Where are the electrons of Fm³⁸⁺?

The fermium ion Fm³⁸⁺ has 62 electrons and a fixed nucleus, with H = Σᵢ(−½∇ᵢ² − 100/rᵢ) + W (continuum, nonrelativistic, atomic units), where W sums 1/rᵢⱼ over 1891 pairs. Let n count the electrons within R of the nucleus. Bound ⟨n⟩ in an exact ground state, of energy E, for R = 0.02, 0.068, 0.18, 0.31 and 0.64 bohr.

Bounds are rounded outwards (lower ones down, upper ones up). The gap and percentages come from the printed numbers.

The Hartree–Fock determinant [Kr] 4d¹⁰ 4f¹⁴ 5s² ¹S gives E ≤ −30577. So for any number t, a lower bound L on H + tn gives, in the ground state, t⟨n⟩ ≥ L − E ≥ L + 30577. Smearing the 62 electrons to Gaussians of width s lowers their repulsion, and their difference from a screening charge (charges q shaped like exp(−r²/a²)) has a positive Coulomb energy. Dropping that square gives Onsager's inequality W ≥ Σᵢu(rᵢ) − D, with u(r) = maxₛ[Σq erf(r/√(a² + s²))/r − 1/(√(2π)s)] and D = ΣΣqq′/√(π(a² + a′²)). That leaves independent electrons, whose lowest levels we add up. At t = 0, (q, a) = (1.8, 0.015), (6.4, 0.043), (16.5, 0.11), (36.9, 0.27) gives D ≤ 8669.90 (the unrounded sum of self-energies near 86.2, 380, 987, 2012 and cross terms near 285, 302, 277, 1009, 975, 2356). At a few radii, with one term for each Gaussian and the smeared electron's self-energy last, adding the terms as rounded:

r | best s | u(r) | screened charge 100 − ru
0.01 | 0.011 | 100 + 160 + 168 + 154 − 36 = 546 | 94.5
0.02 | 0.013 | 76 + 151 + 166 + 154 − 31 = 516 | 89.7
0.05 | 0.022 | 35.7 + 109.7 + 155.6 + 152.0 − 18.1 = 434.9 | 78.3
0.1 | 0.035 | 18.0 + 63.3 + 128.6 + 146.3 − 11.4 = 344.8 | 65.5
0.2 | 0.059 | 9.0 + 32.0 + 80.6 + 128.0 − 6.8 = 242.8 | 51.4
0.5 | 0.15 | 3.60 + 12.80 + 33.00 + 72.17 − 2.66 = 118.91 | 40.5
1 | 0.40 | 1.80 + 6.40 + 16.49 + 36.78 − 1.00 = 60.47 | 39.5

Lower bounds on the filled levels of −½∇² − 100/r + u are 1s² −4470.17, 2s² −833.55, 2p⁶ −812.23, 3s² −252.20, 3p⁶ −241.23, 3d¹⁰ −220.31, 4s² −99.83, 4p⁶ −94.50, 4d¹⁰ −84.40, 4f¹⁴ −70.28, 5s² −52.38, so E ≥ −22335.04 − 8669.90 ≥ −31005. That gap, 428 or 1.4% of the upper bound's size, gets divided by t, so t can't be small, while a large t distorts the atom.

The term tn is a barrier of radius R for t > 0, which bounds the count from below, and a well for t < 0, which bounds it from above. The screening is refitted each time. The table has the best t tried from a round series, and, if that gives information, a smaller and a larger one.

R | t | L | count
0.02 | 1000 | −29089 | ≥ 1.4
0.02 | 2000 | −27365 | ≥ 1.6
0.02 | 5000 | −23624 | ≥ 1.3
0.02 | −1000 | −33128 | ≤ 2.6
0.02 | −2000 | −35496 | ≤ 2.5
0.02 | −5000 | −44863 | ≤ 2.9
0.068 | 200 | −29077 | ≥ 7.5
0.068 | 500 | −26539 | ≥ 8.0
0.068 | 1000 | −23512 | ≥ 7.0
0.068 | −150 | −32583 | ≤ 13.4
0.068 | −300 | −34288 | ≤ 12.4
0.068 | −700 | −39579 | ≤ 12.9
0.18 | 70 | −29071 | ≥ 21.5
0.18 | 150 | −27075 | ≥ 23.3
0.18 | 300 | −24247 | ≥ 21.1
0.18 | −70 | −33144 | ≤ 36.7
0.18 | −150 | −35908 | ≤ 35.6
0.18 | −300 | −41964 | ≤ 38.0
0.31 | 30 | −29699 | ≥ 29.2
0.31 | 70 | −28198 | ≥ 33.9
0.31 | 150 | −25667 | ≥ 32.7
0.31 | −50 | −33488 | ≤ 58.3
0.31 | −100 | −36191 | ≤ 56.2
0.31 | −200 | −42007 | ≤ 57.2
0.64 | 20 | −29792 | ≥ 39.2
0.64 | 50 | −28060 | ≥ 50.3
0.64 | 100 | −25825 | ≥ 47.5
0.64 | −1000 | −92954 | ≤ 62.4 (no information)

For the barrier of height 150 and radius 0.18, (q, a) = (1.8, 0.015), (7.1, 0.046), (11.1, 0.12), (41.5, 0.3) gives D ≤ 7384.45 and, per electron, the lower bounds 1s² −4374.70, 2s² −728.10, 2p⁶ −708.97, 3s² −190.40, 3p⁶ −173.48, 3d¹⁰ −138.62, 4s² −87.28, 4p⁶ −81.75, 4d¹⁰ −72.19, 4f¹⁴ −67.08, 5s² −48.39, so H + tn ≥ −19690.16 − 7384.45 ≥ −27075. Hence ⟨n⟩ ≥ (−27075 + 30577)/150 ≥ 23.3. Keeping the screening of t = 0 would give only 22.3.

For the well of depth 150 and radius 0.18, (q, a) = (1.6, 0.014), (5.9, 0.041), (29.9, 0.12), (24.1, 0.26) gives D ≤ 10153.54 and, per electron, the lower bounds 1s² −4572.35, 2s² −939.14, 2p⁶ −916.78, 3s² −339.73, 3p⁶ −333.79, 3d¹⁰ −321.43, 4f¹⁴ −106.37, 4s² −105.58, 4p⁶ −100.11, 4d¹⁰ −92.38, 5s² −54.69, so H + tn ≥ −25754.34 − 10153.54 ≥ −35908. Hence ⟨n⟩ ≤ (−35908 + 30577)/(−150) ≤ 35.6. Keeping the screening of t = 0 would give only 36.7.

Taking the best rows, and that the count lies between 0 and 62:

R | subshells with ⟨r⟩ < R | determinant's count | certified count | enclosed charge 100 − ⟨n⟩
0.02 | 1s | 2.0 | 1.6 to 2.5 | 97.5 to 98.4
0.068 | 1s 2s 2p | 10.0 | 8.0 to 12.4 | 87.6 to 92.0
0.18 | 1s 2s 2p 3s 3p 3d | 28.6 | 23.3 to 35.6 | 64.4 to 76.7
0.31 | 1s 2s 2p 3s 3p 3d 4f | 45.5 | 33.9 to 56.2 | 43.8 to 66.1
0.64 | 1s 2s 2p 3s 3p 3d 4s 4p 4d 4f 5s | 61.0 | 50.3 to 62.0 | 38.0 to 49.7

The intervals span 45%, 44%, 43%, 49% and 19% of the determinant's counts. On average at most 11.7 electrons lie beyond 0.64 bohr.